Anticommuting sets for a compass model in a field on an infinite chain of corner-sharing squares

Each site has a spin ½ with Pauli matrices X, Y, Z, and a string is a product of these. H is the sum of h over all shifts of the site numbers by multiples of 3. Enclose the ground-state energy per cell, e₀, for
  (a) h = −4X₁X₂ − 4X₁X₃ − 4Z₂Z₄ − 4Y₃Y₄ − Z₁ − Z₂ − Z₃
  (b) h = −X₁X₂ − Y₁Y₃ − X₂X₄ − Z₃Z₄ − 2Z₁ − 2Z₂ − 2Z₃
  (c) h = −3Z₁Z₂ − 3X₁X₃ − 2Y₂Y₄ − 2X₃X₄ − 2X₁ − 2X₂ − 2X₃ − Z₁ − 2Z₂ − 2Z₃

Bounds are rounded outwards (lower ones down, upper ones up). Percentages come from the rounded numbers as printed.

(a) Giving each term its own lowest eigenvalue, e₀ ≥ −19. After averaging the state over shifts, a string and its shifts have the same mean. These terms anticommute:
  X₁X₂ with Z₂Z₄, Z₁, Z₂
  X₁X₃ with Y₃Y₄, Z₁, Z₃
  Z₂Z₄ with Y₃Y₄, X₄X₅, X₄X₆
  Y₃Y₄ with Z₃, X₄X₅, X₄X₆, Z₄
A sum Σ aP of mutually anticommuting strings squares to Σ a², so it is at least −√(Σ a²). Splitting the terms into such groups,
  −4X₁X₂ − Z₂ ≥ −√(16 + 1) = −√17
  −4Z₂Z₄ − 4Y₃Y₄ − 4X₄X₆ ≥ −√(16 + 16 + 16) = −4√3
  −Z₁ − Z₃ ≥ −2 (term by term)
and e₀ ≥ −2 − 4√3 − √17 ≥ −13.0514.

Putting a = ⟨P⟩ gives Σ⟨P⟩² ≤ 1 on any such set. These inequalities can be added with weights, even where the sets overlap. The weighted sets
  2 × {X₁X₂, Z₂}
  2 × {X₁X₃, Y₃Y₄, Z₃}
  3 × {Z₂Z₄, Y₃Y₄, X₄X₅}
  2 × {Y₃Y₄, X₄X₅, Z₄}
  5 × {Z₂Z₄, Y₃Y₄, X₄X₆}
add up to 7⟨X₁X₂⟩² + 7⟨X₁X₃⟩² + 8⟨Z₂Z₄⟩² + 12⟨Y₃Y₄⟩² + 2⟨Z₁⟩² + 2⟨Z₂⟩² + 2⟨Z₃⟩² ≤ 14. By Cauchy–Schwarz, with each squared coupling divided by its coefficient in that sum,
  ⟨h⟩² ≤ 14·(16/7 + 16/7 + 16/8 + 16/12 + 1/2 + 1/2 + 1/2) = 395/3,
so e₀ ≥ −11.4747.

For an upper bound, start from the state with Z₁ = Z₂ = Z₃ = 1, repeated every three sites. With c = cos θ and s = sin θ, U = exp(iθG/2) has U†PU = cP + i·sPG if P anticommutes with G. Apply U, with all its repeats, in turn for
  G = Y₁X₃, c₁ = 4/5, s₁ = −3/5
  G = X₁Y₂, c₂ = 15/17, s₂ = −8/17
  G = Y₃X₄, c₃ = 12/13, s₃ = 5/13
Only products of the fixed strings have nonzero means in the starting state, so ⟨X₁X₂⟩ = −s₂ = 8/17, ⟨X₁X₃⟩ = −s₁c₃ = 36/65, ⟨Z₂Z₄⟩ = c₁c₂²c₃ = 2160/3757, ⟨Y₃Y₄⟩ = c₁c₂s₃ = 60/221, ⟨Z₁⟩ = c₁c₂c₃ = 144/221, ⟨Z₂⟩ = c₂ = 15/17, ⟨Z₃⟩ = c₁c₃ = 48/65. This gives ⟨h⟩ = −4·(8/17) − 4·(36/65) − 4·(2160/3757) − 4·(60/221) − 144/221 − 15/17 − 48/65 ≤ −9.7558.

Hence −11.4747 ≤ e₀ ≤ −9.7558, a gap of 18% of the trial energy's depth below the spectrum's mean (at 0). A ring of 12 sites gives −10.237 (uncertified).

(b) Term by term, e₀ ≥ −10. These terms anticommute:
  X₁X₂ with Y₁Y₃, Z₁, Z₂
  Y₁Y₃ with Z₃Z₄, Z₁, Z₃
  X₂X₄ with Z₃Z₄, Z₂, Y₄Y₆, Z₄
  Z₃Z₄ with X₄X₅, Y₄Y₆
Grouping the terms,
  −2Z₁ − X₁X₂ − Y₁Y₃ ≥ −√(4 + 1 + 1) = −√6
  −2Z₂ − X₂X₄ ≥ −√(4 + 1) = −√5
  −2Z₃ − Z₃Z₄ ≥ −3 (term by term)
and e₀ ≥ −3 − √5 − √6 ≥ −7.6856.

The weighted sets
  1 × {X₁X₂, Z₂}
  4 × {X₁X₂, Y₁Y₃, Z₁}
  4 × {Y₁Y₃, Z₃}
  3 × {X₂X₄, Z₂}
  2 × {X₂X₄, Z₃Z₄, Y₄Y₆}
add up to 5⟨X₁X₂⟩² + 10⟨Y₁Y₃⟩² + 5⟨X₂X₄⟩² + 2⟨Z₃Z₄⟩² + 4⟨Z₁⟩² + 4⟨Z₂⟩² + 4⟨Z₃⟩² ≤ 14. By Cauchy–Schwarz,
  ⟨h⟩² ≤ 14·(1/5 + 1/10 + 1/5 + 1/2 + 4/4 + 4/4 + 4/4) = 56,
so e₀ ≥ −2√14 ≥ −7.4834.

For an upper bound, start from the state with Z₁ = Z₂ = Z₃ = 1, repeated every three sites. Apply U, with all its repeats, in turn for
  G = X₂Y₄, c₁ = 40/41, s₁ = −9/41
  G = X₁Y₂, c₂ = 40/41, s₂ = −9/41
  G = Y₁X₃, c₃ = 40/41, s₃ = 9/41
Then ⟨X₁X₂⟩ = −c₁s₂c₃ = 14400/68921, ⟨Y₁Y₃⟩ = s₃ = 9/41, ⟨X₂X₄⟩ = −s₁c₂c₃ = 14400/68921, ⟨Z₃Z₄⟩ = c₁c₂c₃² = 2560000/2825761, ⟨Z₁⟩ = c₁c₂c₃ = 64000/68921, ⟨Z₂⟩ = c₁c₂ = 1600/1681, ⟨Z₃⟩ = c₃ = 40/41. This gives ⟨h⟩ = −14400/68921 − 9/41 − 14400/68921 − 2560000/2825761 − 2·(64000/68921) − 2·(1600/1681) − 2·(40/41) ≤ −7.2553.

Hence −7.4834 ≤ e₀ ≤ −7.2553, a gap of 3.1% of the trial energy's depth below the spectrum's mean (at 0). A ring of 12 sites gives −7.283.

(c) Term by term, e₀ ≥ −21. These terms anticommute:
  Z₁Z₂ with X₁X₃, Y₂Y₄, X₁, X₂
  X₁X₃ with Z₁, Z₃
  Y₂Y₄ with X₃X₄, X₂, Z₂, Z₄Z₅, X₄X₆, X₄, Z₄
  X₃X₄ with Z₃, Z₄Z₅, Z₄
  X₁ with Z₁
  X₂ with Z₂
  X₃ with Z₃
Grouping the terms,
  −2X₂ − 2Z₂ ≥ −√(4 + 4) = −2√2
  −2X₃ − 2Z₃ ≥ −√(4 + 4) = −2√2
  −2X₃X₄ − Z₄ ≥ −√(4 + 1) = −√5
  −2Y₂Y₄ − 3Z₄Z₅ − 3X₄X₆ ≥ −√(4 + 9 + 9) = −√22
  −2X₁ ≥ −2
and e₀ ≥ −2 − 4√2 − √5 − √22 ≥ −14.5834.

The weighted sets
  4 × {X₃, Z₃}
  2 × {X₁X₃, Z₃}
  5 × {Y₂Y₄, X₂, Z₂}
  3 × {Y₂Y₄, X₄, Z₄}
  4 × {Y₂Y₄, X₃X₄, Z₄Z₅}
  1 × {Y₂Y₄, Z₄Z₅, X₄}
  4 × {Y₂Y₄, Z₄Z₅, X₄X₆}
add up to 9⟨Z₁Z₂⟩² + 6⟨X₁X₃⟩² + 17⟨Y₂Y₄⟩² + 4⟨X₃X₄⟩² + 4⟨X₁⟩² + 5⟨X₂⟩² + 4⟨X₃⟩² + 3⟨Z₁⟩² + 5⟨Z₂⟩² + 6⟨Z₃⟩² ≤ 23. By Cauchy–Schwarz,
  ⟨h⟩² ≤ 23·(9/9 + 9/6 + 4/17 + 4/4 + 4/4 + 4/5 + 4/4 + 1/3 + 4/5 + 4/6) = 32591/170,
so e₀ ≥ −13.8461.

For an upper bound, take these blocks side by side (unnormalized, with Z = 1 on ↑), repeated every three sites:
  7|↑↑⟩ + 2|↑↓⟩ + 4|↓↑⟩ + 2|↓↓⟩ on sites 1 and 2, with ⟨X₁⟩ = 64/73, ⟨Y₁⟩ = ⟨Y₂⟩ = 0, ⟨Z₁⟩ = ⟨Z₁Z₂⟩ = 33/73, ⟨X₂⟩ = 44/73, ⟨Z₂⟩ = 57/73
  4|↑⟩ + 3|↓⟩ on site 3, with ⟨X₃⟩ = 24/25, ⟨Z₃⟩ = 7/25
A term's mean is the product of its parts' means in the blocks. This gives ⟨h⟩ = −3·(33/73) − 3·(64/73)·(24/25) − 2·(24/25)·(64/73) − 2·(64/73) − 2·(44/73) − 2·(24/25) − 33/73 − 2·(57/73) − 2·(7/25) ≤ −13.0169.

Hence −13.8461 ≤ e₀ ≤ −13.0169, a gap of 6.4% of the trial energy's depth below the spectrum's mean (at 0). A ring of 12 sites gives −13.210.